Certifying the spin gap of triafulvalene in the Pariser–Parr–Pople model

The molecule is C₆H₄, with the SMILES C1=CC1=C1C=C1. Its six carbons, numbered in that order, have one π orbital each, and the seven bonds are 1–2–3–4–5–6, 1–3 and 4–6. The Hamiltonian is H = −t Σ hᵢⱼ + U Σ nᵢ↑nᵢ↓ + Σ Vᵢⱼ(nᵢ − 1)(nⱼ − 1), where hᵢⱼ = Σσ (c†ᵢσ cⱼσ + h.c.) hops along a bond. Here t = 2.4 eV and U = 11.13 eV. The geometry is idealized as flat, with bonds of 1.4 Å, regular rings and radial bonds from the rings; 1–3–4–6 is trans. The last sum has each pair of atoms once. At r Å apart, Vᵢⱼ is the Mataga–Nishimoto form U/(1 + Ur/14.4) rounded to 0.01 eV, which at the shortest distances gives 5.35 eV at 1.40 Å, 3.60 eV at 2.705 Å and 2.81 eV at 3.825 Å.

For six π electrons in this finite lattice model, E(S) is the lowest energy with total spin S. Which spin lies lowest, and by how much?

Bounds are rounded outwards (lower ones down, upper ones up, after a tiny safety margin that can shift even round values). Gaps and percentages come from the rounded numbers.

The Hückel levels are −5.794, −4.157, 0.994, 2.400 (twice) and 4.157 eV, so six free electrons close a shell below a gap of 1.406 eV. The odd ring on atoms 1, 2 and 3 puts the graph outside Lieb's theorem.

S | multiplets | free electrons | E(S) ≤ (numerical eigenvector)
0 | 175 | −17.91 | −10.784
1 | 189 | −16.51 | −9.645
2 | 35 | −9.95 | −6.004
3 | 1 | 0.00 | 0.001

The trial states suggest Δ = E(1) − E(0) ≈ 1.139 eV, but a positive lower bound on Δ needs a lower bound on E(1) above −10.784 eV. We minimize ⟨H⟩ over moments for which ⟨A†B⟩ is a positive semidefinite matrix, and verify the dual solution in interval arithmetic. The sector enters as ⟨A†Z⟩ = 0 for Z = Σnᵢ − 6 and the total Sᶻ − S and S⁺, which annihilate a multiplet's top state. Moments are averaged over the four permutations of the atoms that preserve H. Rung 0 draws A and B from 1, cᵢσ, nᵢ, nᵢ↑nᵢ↓, cᵢ↑cᵢ↓ and the spins Sᵢ, and each later rung adds a family, all together with adjoints, spin-rotated images and i ↔ j.

rung | added | moments | seconds | E(0) ≥ | E(1) ≥ | Δ ≥ | Δ ≤
0 | – | 42 and 72 | 0.2 | −17.096 | −16.489 | −5.705 | 7.451
1 | nᵢ↓cᵢ↑ on the 6 atoms | 56 and 100 | 0.2 | −12.862 | −11.340 | −0.556 | 3.217
2 | c†c and cc on all 15 pairs (the D, Q and G conditions) | 153 and 340 | 1.6 | −10.914 | −9.774 | 1.010 | 1.269
3 | Sᶻᵢcⱼ↑ + S⁻ᵢcⱼ↓ on the 7 bonds | 186 and 409 | 1.8 | −10.855 | −9.765 | 1.019 | 1.210
4 | nᵢcⱼ↑ on the 7 bonds | 242 and 524 | 2.3 | −10.830 | −9.752 | 1.032 | 1.185
5 | c†ⱼ↓cᵢ↑cᵢ↓ on the 7 bonds | 321 and 682 | 3.2 | −10.799 | −9.712 | 1.072 | 1.154
6 | Sᶻᵢcₖ↑ + S⁻ᵢcₖ↓ on the 4 pairs i, k two bonds apart | 368 and 796 | 5.2 | −10.797 | −9.704 | 1.080 | 1.152
7 | the spin-½ parts of c†cc, one factor per atom, on the 6 connected triples | 577 and 1267 | 22 | −10.786 | −9.660 | 1.124 | 1.141

Rung 2 is the first to prove Δ > 0, and the last bracket is 1.5% as wide as the expected gap. For the other spins, rung 0 without the condition on S⁺ gives E(S) ≥ −9.601 eV for all S ≥ 2. So the ground state is a singlet, and these bounds put every other spin at least 1.124 eV higher. Here the sectors are small enough for verified Cholesky factorizations of H − E. With the numerical eigenvectors they give −10.7841 ≤ E(0) ≤ −10.7840 eV and −9.6452 ≤ E(1) ≤ −9.6451 eV, so 1.1388 ≤ Δ ≤ 1.1390 eV. The differences of each rung's two lower bounds, 1.522, 1.140, 1.090, 1.078, 1.087, 1.093 and 1.126 eV from rung 1 on, are only estimates. At rung 7, a rotation-invariant mixture with only ⟨S²⟩ ≥ 2 has 577 moments and gives E(1) ≥ −9.853 eV, a loss of 0.193 eV. Keeping Sᶻ = 1 but dropping the condition on S⁺ gives −9.660 eV, with no loss at these digits.

Some uncertified moments at rung 7, beside the symmetry-averaged trial states', are:

moment | S = 0, optimum | S = 0, trial | S = 1, optimum | S = 1, trial
⟨Sᶻ₁⟩ | 0.000 | 0.000 | 0.198 | 0.197
⟨Sᶻ₃⟩ | 0.000 | 0.000 | 0.104 | 0.106
⟨h₁₂⟩ | 1.612 | 1.614 | 0.897 | 0.903
⟨h₁₃⟩ | 0.482 | 0.481 | 0.826 | 0.826
⟨h₃₄⟩ | 1.514 | 1.515 | 0.996 | 0.994
electrons per orbital at −4.157 | 1.880 | 1.880 | 1.844 | 1.846
electrons per orbital at 0.994 | 1.774 | 1.776 | 0.965 | 0.967
electrons per orbital at 2.400 | 0.134 | 0.134 | 0.556 | 0.553
electrons per orbital at 4.157 | 0.145 | 0.145 | 0.146 | 0.148

For the plain Hubbard model on the same graph, in units of t, the first rungs give these lower bounds on Δ.

model | E(0) ≤ | E(1) ≤ | difference | rung 1 | rung 2 | rung 3 | rung 4 | rung 5 | rung 6 | rung 7
Hubbard, U = 1t | −6.074 | −5.622 | 0.452 | 0.372 | 0.442 | 0.443 | 0.446 | 0.449 | 0.450 | 0.451
Hubbard, U = 2t | −4.952 | −4.535 | 0.417 | 0.110 | 0.374 | 0.377 | 0.384 | 0.403 | 0.405 | 0.413
Hubbard, U = 4t | −3.383 | −2.999 | 0.384 | −0.297 | 0.254 | 0.270 | 0.282 | 0.327 | 0.338 | 0.368